Bazley's bounds for two electrons on a sphere

Two electrons on the surface of a sphere in ℝ³ have H = −½(∇₁² + ∇₂²) + V, with V = 8/r along the chord r, for unit radius. For a radius of 8 bohr the energy is E/64 hartree. E is the lowest level of symmetry ³D°, whose states are functions of r times (x₁y₂ − x₂y₁)(z₁ + z₂) + (x₁z₂ − x₂z₁)(y₁ + y₂).

Bounds are rounded outwards (lower ones down, upper ones up). Gaps and other percentages come from the printed numbers.

Write the state as f(r) times the free state with orbital momenta 1 and 2. On f, H = 4 + K + V, and means ⟨…⟩ have the weight r³(4 − r²)² on [0, 2]. Here Krᵏ = ¼k(k + 8) rᵏ − k(k + 2) rᵏ⁻², so Kr² = −8 + 5r² and Kr⁴ = −24r² + 12r⁴. ⟨Krᵏ⟩ = 0 and ⟨r⟩ = 128/105 give ⟨r⁻¹⟩ = 32/35, ⟨r²⟩ = 8/5, ⟨r³⟩ = 512/231, ⟨r⁴⟩ = 16/5, ⟨r⁵⟩ = 2048/429, ⟨r⁶⟩ = 256/35, ⟨r⁷⟩ = 8192/715, ⟨r⁸⟩ = 128/7 and ⟨r⁹⟩ = 32768/1105.

K has eigenfunctions f₀ = 1, f₁ = 1 − (5/8)r² and f₂ = 1 − (3/2)r² + (7/16)r⁴, at 0, 5 and 12, and ⟨f₁²⟩ = ⟨1 − (5/4)r² + (25/64)r⁴⟩ = 1 − 2 + 5/4 = 1/4 and ⟨f₂²⟩ = ⟨1 − 3r² + (25/8)r⁴ − (21/16)r⁶ + (49/256)r⁸⟩ = 1 − 24/5 + 10 − 48/5 + 7/2 = 1/10. If P projects on the first n, Schwarz's inequality gives Bazley's V ≥ P(PV⁻¹P)⁻¹P. K plus this smaller operator is an n × n matrix with all other levels untouched, so its levels are lower bounds. V⁻¹ = r/8 needs
⟨f₀|r|f₀⟩ = ⟨r⟩ = 128/105
⟨f₀|r|f₁⟩ = ⟨r − (5/8)r³⟩ = 128/105 − 320/231 = −64/385
⟨f₁|r|f₁⟩ = ⟨r − (5/4)r³ + (25/64)r⁵⟩ = 128/105 − 640/231 + 800/429 = 224/715
⟨f₀|r|f₂⟩ = ⟨r − (3/2)r³ + (7/16)r⁵⟩ = 128/105 − 256/77 + 896/429 = −256/15015
⟨f₁|r|f₂⟩ = ⟨r − (17/8)r³ + (11/8)r⁵ − (35/128)r⁷⟩ = 128/105 − 1088/231 + 256/39 − 448/143 = −128/2145
⟨f₂|r|f₂⟩ = ⟨r − 3r³ + (25/8)r⁵ − (21/16)r⁷ + (49/256)r⁹⟩ = 128/105 − 512/77 + 6400/429 − 10752/715 + 6272/1105 = 1536/12155.
Normalized, V⁻¹ ≈ [[0.1524, −0.04156, −0.006739], [−0.04156, 0.1566, −0.04718], [−0.006739, −0.04718, 0.1580]], which is inverted before rounding.
n = 1 gives the level 8/(128/105) ≈ 6.563, but f₁ stays at 5, so only E − 4 ≥ 5.
For n = 2, inverting and adding K gives [[7.074, 1.877], [1.877, 11.882]], with lowest eigenvalue 9.478 − √(2.404² + 1.877²) ≈ 6.428 < 12, so E − 4 ≥ 6.428.
For n = 3, inverting and adding K gives [[7.2059, 2.2025, 0.9652], [2.2025, 12.6881, 2.3901], [0.9652, 2.3901, 19.0857]], with lowest eigenvalue 6.429 < 21, so E − 4 ≥ 6.429.

From above, ⟨1/r − (5/8)r⟩ = 32/35 − 16/21 = 16/105 and ⟨1/r − (5/4)r + (25/64)r³⟩ = 32/35 − 32/21 + 200/231 = 296/1155 give the Ritz matrix [[7.3143, 2.4381], [2.4381, 13.2009]], with lowest eigenvalue 10.2576 − √(2.9433² + 2.4381²) ≈ 6.436. Here are the bounds on E − 4, with gaps relative to V's shift of this level, about 6.43.
n | lower | upper | gap
1 | 5.000 | 7.315 | 36%
2 | 6.4284 | 6.4357 | 0.11%
4 | 6.4302 | 6.4321 | 0.030%
8 | 6.43118 | 6.43146 | 0.0044%
16 | 6.431361 | 6.431399 | 0.00059%
32 | 6.4313894 | 6.4313942 | 7.5×10⁻⁵%
The last step divides the gap by 0.00059/(7.5×10⁻⁵) ≈ 7.9 ≈ 2^3.0, and 92% of the rest is the lower bound's, measured from the middle of the final enclosure. Even functions miss the cusp f′(0)/f(0) = 8/3. Inner projections and Rayleigh–Ritz on 6 powers of r, odd ones included (20 ms), give 6.43139380051 ≤ E − 4 ≤ 6.43139380055. Altogether 10.43139380051 ≤ E ≤ 10.43139380055.